Building a superpotential for an attractive power law, one function at a time

In the continuum in three dimensions, H = −∇² + V(r) (ħ = 1, mass ½), with V(r) = −1/√r. Bound the lowest level E with ℓ = 0 and with ℓ = 1 by factorizing H. Errors are relative to the binding energy.

Bounds are rounded outwards (lower ones down, upper ones up). Errors come from the printed numbers, unless stated otherwise.

For ℓ = 0 and any φ(r), let A = d/dr − 1/r + φ. On reduced radial functions H = A†A + L, where L = V + φ′ + 2φ/r − φ², so E ≥ inf L (Barta), as A†A ≥ 0. If the solution of Au = 0 has a finite norm and energy, it gives the upper bound ⟨L⟩. Maximizing inf L is a convex problem. Of 28 candidate terms, each step adds the one that does best and can be rounded and proved in interval arithmetic, with near ties going to the shorter formula. A few of the others, picked by rank, are compared with it, using unrounded and uncertified optima. The tables give each step's bounds, L at a few radii, and the time to round and prove the lower bound. Errors are measured from the middle of the node count's interval.

1. Alone, a constant leaves an error of 8.0%. Using 1/(10 + r) instead would make it 1.9 times as large, and using e^(−0.1r) instead would make it 2.1 times as large. With φ = 0.4, L = 0.8/r − 1/√r − 0.16 ≥ −0.473, tightest at r ≈ 2.6. Here u = r exp(−0.4r).
2. Adding 1/(2 + r) removes 95% of the error. That gain would be 92% as large with e^(−0.5r), 79% with r e^(−0.01r²) and under 1% with 1/r. With φ = 0.52 − 0.722/(2 + r), L = 1.04/r − 1/√r − 0.2704 − 1.444/(r(2 + r)) + 0.75088/(2 + r) + 0.200716/(2 + r)² ≥ −0.4399, tightest at r ≈ 4.1. Here u = r (2 + r)^(0.722) exp(−0.52r).
3. Adding e^(−0.5r) removes 69% of the error. That gain would be 89% as large with r/(25 + r²), 36% with 1/(10 + r) and under 1% with 1/r. With φ = 0.56 − 1.053/(2 + r) + 0.1144e^(−0.5r), L = 1.12/r − 1/√r − 0.3136 − 2.106/(r(2 + r)) + 1.17936/(2 + r) + 0.2288e^(−0.5r)/r − 0.185328e^(−0.5r) − 0.055809/(2 + r)² + 0.2409264e^(−0.5r)/(2 + r) − 0.01308736e^(−r) ≥ −0.43862, tightest at r ≈ 3.0.

A validated node count gives −0.43804125 < E < −0.43804124.
step | lower | error | upper | error | L(0.5) | L(1.8) | L(3.4) | L(5.7) | L(10) | time
1 | −0.473 | 8.0% | −0.4344 | 0.83% | 0.026 | −0.461 | −0.467 | −0.439 | −0.396 | 6 ms
2 | −0.4399 | 0.42% | −0.438023 | 0.0042% | −0.4273 | −0.4376 | −0.4396 | −0.4388 | −0.4307 | 20 ms
3 | −0.43862 | 0.13% | −0.4380357 | 0.0013% | −0.43064 | −0.43819 | −0.43858 | −0.43836 | −0.43845 | 50 ms

Refitting without one term multiplies the final unrounded error by 31 (a constant), 8.0 (1/(2 + r)) and 3.2 (e^(−0.5r)). At step 3 the dual optimum (uncertified), the lowest-energy distribution that these terms can't rule out, puts probabilities 0.112, 0.733 and 0.155 at r ≈ 0.850, 3.20 and 8.27. Its ⟨r⟩ ≈ 3.72 and ⟨V⟩ ≈ −0.585 compare with the true 3.72 and −0.584.

For ℓ = 1, L = V + φ′ + 4φ/r − φ².

1. Alone, a constant leaves an error of 4.0%. Using 1/(20 + r) instead would make it 2.1 times as large, and using 1/r^(1/4) instead would make it 2.2 times as large. With φ = 0.31, L = 1.24/r − 1/√r − 0.0961 ≥ −0.298, tightest at r ≈ 6.1. Here u = r² exp(−0.31r).
2. Adding 1/(5 + r) removes 97% of the error. That gain would be 95% as large with e^(−0.2r). With φ = 0.426 − 1.434/(5 + r), L = 1.704/r − 1/√r − 0.181476 − 5.736/(r(5 + r)) + 1.221768/(5 + r) − 0.622356/(5 + r)² ≥ −0.28691, tightest at r ≈ 8.8. Here u = r² (5 + r)^(1.434) exp(−0.426r).
3. Adding r e^(−0.5r) removes 75% of the error. That gain would be 98% as large with e^(−0.2r). With φ = 0.437 − 1.6013/(5 + r) + 0.0131r e^(−0.5r), L = 1.748/r − 1/√r − 0.190969 − 6.4052/(r(5 + r)) + 1.3995362/(5 + r) + 0.0655e^(−0.5r) − 0.0179994r e^(−0.5r) − 0.96286169/(5 + r)² + 0.04195406r e^(−0.5r)/(5 + r) − 0.00017161r²e^(−r) ≥ −0.286685, tightest at r ≈ 4.5 and 12.

A validated node count gives −0.286610969 < E < −0.286610968.
step | lower | error | upper | error | L(2) | L(4.6) | L(7.4) | L(11) | L(20) | time
1 | −0.298 | 4.0% | −0.2855 | 0.39% | −0.183 | −0.293 | −0.296 | −0.285 | −0.258 | 6 ms
2 | −0.28691 | 0.10% | −0.2866086 | 0.00083% | −0.28446 | −0.28667 | −0.28684 | −0.28674 | −0.28348 | 20 ms
3 | −0.286685 | 0.026% | −0.28661072 | 0.000087% | −0.286137 | −0.286685 | −0.286621 | −0.286679 | −0.28556 | 50 ms

At step 3 the dual optimum (uncertified), the lowest-energy distribution that these terms can't rule out, puts probabilities 0.487 and 0.513 at r ≈ 4.49 and 11.3. Its ⟨r⟩ ≈ 7.98 and ⟨V⟩ ≈ −0.382 compare with the true 7.83 and −0.382.

These factorizations alone put the excitation energy between 0.15135 and 0.15201.